Temple and Schur bounds for Ni₅ as a square pyramid

All 5 sites are Ni²⁺ (s = 1). H = Σ J Sᵢ·Sⱼ over 8 bonds (model values, cm⁻¹):
J = 16 on 2–5
J = 12 on 1–5, 3–5, 4–5
J = −4 on 1–2, 1–4, 2–3, 3–4
Bound E(S), the lowest energy of total spin S, and find the ground state's spin.

Bounds are rounded outwards (lower ones down, upper ones up), and the squared elements w and the terms of Schur's sum are rounded up. Errors and differences come from the printed numbers.

With S(…) summing spins, H is H₀ = −4 S(1,3)·S(2,4) + 12 S(1,2,3,4)·S₅ plus V = 4 S₂·S₅. If S(1,3), S(2,4) and S(1,2,3,4) have spins a, b and c, H₀ has Kambe's levels ε = 2 a(a+1) + 2 b(b+1) − 8 c(c+1) + 6 S(S+1) − 12. Also 4 S₂·S₅ ≥ −4×1×(1 + 1) = −8.

By Weyl, a sector's nth level is at least its nth ε − 8; ρ is this bound for n = 2. Its first Kambe state has ⟨H⟩ = η ≥ E, where each bond of V adds J × projection factors × the dot product of the groups it joins. V's squared elements w to other states follow from 6j symbols, and only nonzero ones are listed. Temple gives E ≥ η − Σw/(ρ − η) if η < ρ. The Schur complement gives E ≥ L if L < ρ and Σ w/(ε − 8 − L) ≤ η − L.

S = 3, 10 multiplets: (a, b, c) = (2, 2, 4) at ε = −76, (1, 2, 3) at −20, (2, 1, 3) at −20, (2, 2, 3) at −12, …
  η = −76 + 4×(1/4)×(−5) = −81, and ρ = −28.
  To (2, 1, 3) at −20: w = 4²×27/56 < 7.715
  To (2, 2, 3) at −12: w = 4²×27/112 < 3.858
  Temple: E ≥ −81 − 11.573/53 ≥ −81.219.
  Schur: L = −81.209 works, as 7.715/53.209 + 3.858/61.209 ≤ 0.145 + 0.0631 = 0.2081 ≤ 0.209.

S = 2, 15 multiplets: (a, b, c) = (1, 2, 3) at ε = −56, (2, 1, 3) at −56, (2, 2, 3) at −48, (1, 1, 2) at −16, …
  η = −56 + 4×(1/3)×(−4) = −184/3, between −61.3334 and −61.3333. The lowest ε is degenerate, so Weyl's E ≥ −64 stands.

Diagonalization certifies −81.183371 ≤ E(3) ≤ −81.183370. Errors from that upper end, relative to η − E ≈ −81 + 81.18337 = 0.18337, with Schur and Ritz keeping the lowest Kambe states exactly:
  Weyl: ≥ −84 (1536%)
  Temple: ≥ −81.219 (19%)
  1 state: ≥ −81.209 (14%), ≤ −81 (100%)
  3 states: ≥ −81.1896 (3.4%), ≤ −81.127 (31%)
  5 states: ≥ −81.183401 (0.017%), ≤ −81.18280 (0.31%)
  9 states: ≥ −81.183373 (<0.01%), ≤ −81.183343 (0.015%)
Second-order perturbation theory, −81 − 7.715/56 − 3.858/64 ≈ −81.198, is too low by 8.0% of η − E.

For other spins Weyl gives E(1) ≥ −48 from (1, 1, 2), E(4) ≥ −36 from (2, 2, 4), E(0) ≥ −32 from (0, 1, 1), and no less for the rest. So S = 3 is lowest, by between −64 + 81.18337 = 17.18337 and −61.3333 + 81.183371 = 19.850071 cm⁻¹.